A particle in a wavy disc with the harmonics 2, 3 and 6

A hard wall follows (ρ cos t, ρ sin t), with ρ = 1 − 0.1 cos 2t + 0.15 cos 3t − 0.02 cos 6t. Bound the lowest eigenvalue λ of the continuum −∇² inside.

Bounds, including those on the sums u and v, are rounded outwards (lower ones down, upper ones up). Percentages come from the printed bounds.

The area is 1.01645π, so Faber–Krahn gives λ ≥ 5.689. In polar coordinates, these two sums solve −∇²ψ = k²ψ exactly, for k = 2.42 and 2.59:

u = J₀(2.42r) + 0.03 J₁(2.42r) cos θ − 0.3 J₂(2.42r) cos 2θ + J₃(2.42r) cos 3θ − 0.21 J₄(2.42r) cos 4θ + 1.4 J₅(2.42r) cos 5θ − 13 J₆(2.42r) cos 6θ
v = J₀(2.59r) + 0.13 J₁(2.59r) cos θ − 0.28 J₂(2.59r) cos 2θ + 0.94 J₃(2.59r) cos 3θ − 0.2 J₄(2.59r) cos 4θ + 1.1 J₅(2.59r) cos 5θ − 9 J₆(2.59r) cos 6θ

Along the part of the wall that symmetry doesn't repeat, with each term rounded to three decimals and left out if that gives zero:

t | r | u on the wall | v on the wall
0° | 1.030 | −0.045 + 0.015 − 0.134 + 0.215 − 0.015 + 0.027 − 0.054 = 0.009 | −0.128 + 0.059 − 0.131 + 0.233 − 0.018 + 0.029 − 0.054 = −0.010
15° | 1.019 | −0.032 + 0.015 − 0.115 + 0.149 − 0.007 + 0.007 = 0.017 | −0.116 + 0.058 − 0.112 + 0.161 − 0.009 + 0.007 = −0.011
30° | 0.970 | 0.030 + 0.014 − 0.063 + 0.006 − 0.018 + 0.039 = 0.008 | −0.054 + 0.056 − 0.063 + 0.007 − 0.019 + 0.039 = −0.034
45° | 0.894 | 0.131 + 0.012 − 0.110 + 0.009 − 0.010 = 0.032 | 0.047 + 0.049 − 0.121 + 0.011 − 0.011 = −0.025
60° | 0.880 | 0.150 + 0.008 + 0.057 − 0.150 + 0.004 + 0.007 − 0.022 = 0.054 | 0.067 + 0.035 + 0.057 − 0.166 + 0.005 + 0.007 − 0.023 = −0.018
75° | 0.981 | 0.017 + 0.004 + 0.111 − 0.137 − 0.006 + 0.021 = 0.010 | −0.068 + 0.016 + 0.109 − 0.149 − 0.008 + 0.022 = −0.078
90° | 1.120 | −0.147 + 0.141 − 0.020 + 0.086 = 0.060 | −0.225 + 0.135 − 0.024 + 0.086 = −0.028
105° | 1.193 | −0.219 − 0.003 + 0.125 + 0.204 − 0.012 − 0.049 = 0.046 | −0.289 − 0.010 + 0.118 + 0.216 − 0.014 − 0.052 = −0.031
120° | 1.180 | −0.207 − 0.006 + 0.072 + 0.283 + 0.012 − 0.024 − 0.114 = 0.016 | −0.279 − 0.021 + 0.068 + 0.300 + 0.014 − 0.026 − 0.113 = −0.057
135° | 1.106 | −0.132 − 0.010 + 0.177 + 0.019 + 0.026 = 0.080 | −0.211 − 0.036 + 0.189 + 0.023 + 0.028 = −0.007
150° | 0.970 | 0.030 − 0.014 − 0.063 + 0.006 + 0.018 + 0.039 = 0.016 | −0.054 − 0.056 − 0.063 + 0.007 + 0.019 + 0.039 = −0.108
165° | 0.807 | 0.251 − 0.017 − 0.089 − 0.086 − 0.003 − 0.002 = 0.054 | 0.172 − 0.071 − 0.090 − 0.096 − 0.004 − 0.002 = −0.091
180° | 0.730 | 0.359 − 0.017 − 0.089 − 0.094 − 0.005 − 0.006 − 0.008 = 0.140 | 0.287 − 0.076 − 0.092 − 0.105 − 0.006 − 0.006 − 0.008 = −0.006

A fine grid with a bound on the second derivative proves u ≥ 0.0039 and v ≤ −0.0047 on the whole wall. As v(0) = 1, a nodal domain of v lies inside, so λ ≤ 2.59² = 6.7081. If u were negative somewhere inside, that nodal domain would have the level 2.42², and so by Faber–Krahn an area of at least 0.9874π. For r ≤ 0.2, |Jₘ(x)| ≤ (x/2)ᵐ/m! gives u ≥ J₀(0.484) − 0.019 > 0. The remaining area 0.97645π is too small. So u is positive, and by Barta λ ≥ 2.42² = 5.8564. Linear programs for the coefficients, which must leave a margin for the gaps in the grid, give:

highest order | lower | upper | gap/upper | time
0 | 4.0 | 10.9 | 63% | 0.2 s
1 | 4.29 | 8.58 | 50% | 0.3 s
2 | 4.57 | 8.51 | 46% | 0.3 s
4 | 5.58 | 7.00 | 20% | 0.4 s
7 | 5.92 | 6.63 | 11% | 0.5 s
11 | 6.11 | 6.42 | 4.8% | 0.7 s
17 | 6.19 | 6.34 | 2.4% | 1.7 s

The best lower bound, 6.19, beats Faber–Krahn by 8.8%.